Bounds from concavity in the spinless t–V model on the dimerized chain at n = 1/2

Spinless fermions move on an infinite one-dimensional lattice with sites A and B in each cell. Each cell's bonds, with the far end's cell offset in brackets, are of two types:
  α (strong): A–B, with t = 1, V = −0.5
  β (weak): B–A(1), with t = 0.5, V = −0.25
Each site has two bonds.

  H = Σ_bonds [−t T_ij + V q_i q_j],

with T_ij = c†_i c_j + h.c. and q_i = n_i − ½. There are n = 1/2 fermions per site, or 1 per cell, and e is the ground-state energy per site. Let x = 0.5 be the hopping on the β bonds. What do energy bounds at other values of x prove about w = ⟨∂H/∂x⟩ per site, in any ground state at x = 0.5?

Bounds on e and w are rounded outwards (lower ones down, upper ones up). Gaps come from the printed numbers.

Here w = −0.5⟨T_ij on β bonds⟩, averaged over equivalent terms. The ground state at x = 0.5 is a trial state at any other x, so e(x) ≤ e(0.5) + (x − 0.5)w. A lower bound at a larger x therefore limits w from below, and one at a smaller x from above.

Lower bounds come from Anderson's argument. In a symmetry-averaged state equivalent terms have equal means, so one cell of H has the same mean as any cluster operator h with the same total coefficient for each type of term. That mean is at least the lowest level of h over all particle numbers. All sites are equivalent. The coefficients are optimized on the sites A0 B0 A1 B1 A2 B2, and then on A0 B0 A1 B1 A2 B2 A3 B3 A4 B4 A5 B5 A6, in 2 s a point. Sites are named by position, so B1 is site B of cell 1. Upper bounds are from matrix-product states of bond dimension up to 56. The gap between the two is given relative to the energy that the upper bound gains over uncorrelated sites, filled at random. These have energy 0.

At x = 0.5, with sites numbered from 1 as listed, the coefficients on six sites round to
  h = −0.28(T_12 + T_56)/2 − 0.72 T_34 − 0.5(T_23 + T_45)/2 − 0.22(q_1 q_2 + q_5 q_6)/2 − 0.28 q_3 q_4 − 0.25(q_2 q_3 + q_4 q_5)/2.
With 0, 1, 2, … fermions the lowest levels are about −0.19, −0.79, −0.92, −0.971, −0.92, −0.79, −0.19. The proved minimum gives e ≥ −0.9713/2 ≥ −0.4857.

At x = 1, the coefficients on six sites round to
  h = −0.35(T_12 + T_56)/2 − 0.65 T_34 − (T_23 + T_45)/2 − 0.2(q_1 q_2 + q_5 q_6)/2 − 0.3 q_3 q_4 − 0.25(q_2 q_3 + q_4 q_5)/2.
The levels are about −0.19, −0.93, −1.210, −1.255, −1.210, −0.93, −0.19. The proved minimum gives e ≥ −1.2553/2 ≥ −0.6277.

The table's other lower bounds, including all those on 13 sites, come from separate certificates that are not shown. Unless stated otherwise, what follows uses the better lower bound in each row.
x | lower bound, 6 sites | lower bound, 13 sites | upper bound | gap
0 | −0.4381 | −0.4380 | – | –
0.125 | −0.4407 | −0.4405 | – | –
0.25 | −0.4491 | −0.4478 | −0.4477 | 0.022%
0.375 | −0.4640 | −0.4600 | – | –
0.5 | −0.4857 | −0.4775 | −0.4771 | 0.084%
0.75 | −0.5471 | −0.5301 | – | –
1 | −0.6277 | −0.6064 | −0.6021 | 0.71%
1.5 | −0.8243 | −0.8064 | – | –
2 | −1.0457 | −1.0334 | – | –

The chords from x = 0.5 are:
  to 0: w ≤ (−0.4771 + 0.4380)/0.5 ≤ −0.078
  to 0.125: w ≤ (−0.4771 + 0.4405)/0.375 ≤ −0.097
  to 0.25: w ≤ (−0.4771 + 0.4478)/0.25 ≤ −0.117
  to 0.375: w ≤ (−0.4771 + 0.4600)/0.125 ≤ −0.136
  to 0.75: w ≥ (−0.5301 + 0.4771)/0.25 ≥ −0.212
  to 1: w ≥ (−0.6064 + 0.4771)/0.5 ≥ −0.259
  to 1.5: w ≥ (−0.8064 + 0.4771) ≥ −0.330
  to 2: w ≥ (−1.0334 + 0.4771)/1.5 ≥ −0.371
So −0.212 ≤ w ≤ −0.136, from x = 0.75 and 0.375. The trial state has −0.158 (uncertified). With six sites the range is −0.280 to −0.112.

At x = 0.25 the best chords go to 0.375 and 0.125: w ≥ (−0.4600 + 0.4477)/0.125 ≥ −0.099 and w ≤ (−0.4477 + 0.4405)/0.125 ≤ −0.057, against −0.078 in the trial state.
At x = 1 the best chords go to 1.5 and 0.75: w ≥ (−0.8064 + 0.6021)/0.5 ≥ −0.409 and w ≤ (−0.6021 + 0.5301)/0.25 ≤ −0.288, against −0.353 in the trial state.
Thus w falls by at least 0.189 from x = 0.25 to 1. Concavity also fills in the table: e(0.625) is at least the average of −0.4775 and −0.5301, so at least −0.5038, and at most −0.4771 + 0.125 × (−0.136) ≤ −0.4941.